A waveguide of width 4 with one bulge

x | 0 | 4 | 6 | 8 | 12 | 16 | 19 | 25 | 28
ceiling | 4 | 1 | 1 | −1 | 2 | 4 | 6 | 2 | 1
floor | 0 | −1 | −2 | −4 | −3 | −2 | −1 | −2 | −3

Two hard walls run straight between these heights, and level beyond them. Bound the eigenvalues λₙ of −∇² below the continuum.

Bounds are rounded outwards (lower ones down, upper ones up), and all levels with the potential V are rounded down. Gaps and percentages come from the printed numbers.

The continuum's edge is π²/16 = 0.6168503. A cross-section of width w costs at least V = π²/w², so the lowest level of −f″ + Vf is a lower bound. Trial states f(x) times the local transverse ground state instead see W = V + (π²(a² + ab + b²)/3 + (a − b)²/4)/w², where a and b are the floor's and ceiling's slopes. So every level of −f″ + Wf is an upper bound (Born–Huang).

x | w | a, b | Ww²
0 to 4 | 4 to 2 | −1/4, −3/4 | 61π²/48 + 1/16 = 12.61
4 to 6 | 2 to 3 | −1/2, 0 | 13π²/12 + 1/16 = 10.75
6 to 8 | 3 | −1, −1 | 2π² = 19.74
8 to 12 | 3 to 5 | 1/4, 3/4 | 61π²/48 + 1/16 = 12.61
12 to 16 | 5 to 6 | 1/4, 1/2 | 55π²/48 + 1/64 = 11.32
16 to 19 | 6 to 7 | 1/3, 2/3 | 34π²/27 + 1/36 = 12.46
19 to 25 | 7 to 4 | −1/6, −2/3 | 43π²/36 + 1/16 = 11.85
25 to 28 | 4 | −1/3, −1/3 | 10π²/9 = 10.97

At the energy edge − κ², the solution that decays on the left starts with f′/f = κ. By Sturm, a level lies lower exactly if f has a node or ends with f′/f < −κ. In unit steps, integrate with each step's least V at κ = 0.58, and with its largest W at κ = 0.48. The integration carries unrounded values.

to x | w there | least V | f′/f | largest W | f′/f
1 | 7/2 | 0.617 | 0.580 | 1.029 | 0.725
2 | 3 | 0.806 | 0.688 | 1.401 | 0.964
3 | 5/2 | 1.097 | 0.864 | 2.017 | 1.249
4 | 2 | 1.579 | 1.108 | 3.151 | 1.646
5 | 5/2 | 1.579 | 1.136 | 2.689 | 1.523
6 | 3 | 1.097 | 0.938 | 1.721 | 1.187
7 | 3 | 1.097 | 0.909 | 2.193 | 1.333
8 | 3 | 1.097 | 0.904 | 2.193 | 1.343
9 | 7/2 | 0.806 | 0.763 | 1.401 | 1.046
10 | 4 | 0.617 | 0.632 | 1.029 | 0.845
11 | 9/2 | 0.487 | 0.519 | 0.788 | 0.687
12 | 5 | 0.395 | 0.419 | 0.622 | 0.553
13 | 21/4 | 0.358 | 0.351 | 0.453 | 0.401
14 | 11/2 | 0.326 | 0.295 | 0.411 | 0.304
15 | 23/4 | 0.299 | 0.242 | 0.374 | 0.224
16 | 6 | 0.274 | 0.190 | 0.343 | 0.146
17 | 19/3 | 0.246 | 0.130 | 0.346 | 0.091
18 | 20/3 | 0.222 | 0.062 | 0.311 | 0.012
19 | 7 | 0.201 | −0.018 | 0.280 | −0.096
20 | 13/2 | 0.201 | −0.101 | 0.281 | −0.229
21 | 6 | 0.234 | −0.166 | 0.329 | −0.375
22 | 11/2 | 0.274 | −0.206 | 0.392 | −0.592
23 | 5 | 0.326 | −0.202 | 0.474 | −1.191
24 | 9/2 | 0.395 | −0.114 | 0.585 | node
25 | 4 | 0.487 | 0.089 | 0.741 | –
26 | 4 | 0.617 | 0.363 | 0.685 | –
27 | 4 | 0.617 | 0.502 | 0.685 | –
28 | 4 | 0.617 | 0.554 | 0.685 | –

The first ends above −0.58 with no node, so no level is below 0.2804. The second has a node, so λ₁ ≤ 0.3865. These and finer steps give these levels, where with V only the first is a bound:

step | levels with V | with W
1 | 0.2877, 0.4377, 0.5826 | 0.3802, 0.5533
1/4 | 0.2988, 0.4546, 0.6015 | 0.3637, 0.5308
1/32 | 0.3023, 0.4599, 0.6068 | 0.3593, 0.5247

Cutting off a lead 1.5 widths down with a Robin wall of coefficient κ leaves a tail that costs at least its threshold minus κ². So λₙ is at least the smaller of that and the cut region's n-th level, which finite elements bound by Lehmann–Goerisch. The same functions, with tails that decay at the rate κ, give upper bounds. Binding is the edge minus the upper bound.

n | κ | lower | upper | binding/edge | gap/binding
1 | 0.5253 | 0.340848 | 0.340849 | 44.7% | 0.00036%
2 | 0.3303 | 0.507682 | 0.507683 | 17.7% | 0.00092%

Neumann cuts at x = 0 and 28 leave level 3 at or above 0.6496, so exactly two levels lie below the edge. Of the binding energies of the first two, in steps of 1/32, V gives 114% and 144%, and W gives 93% and 84%. The stepped V also has one spurious level.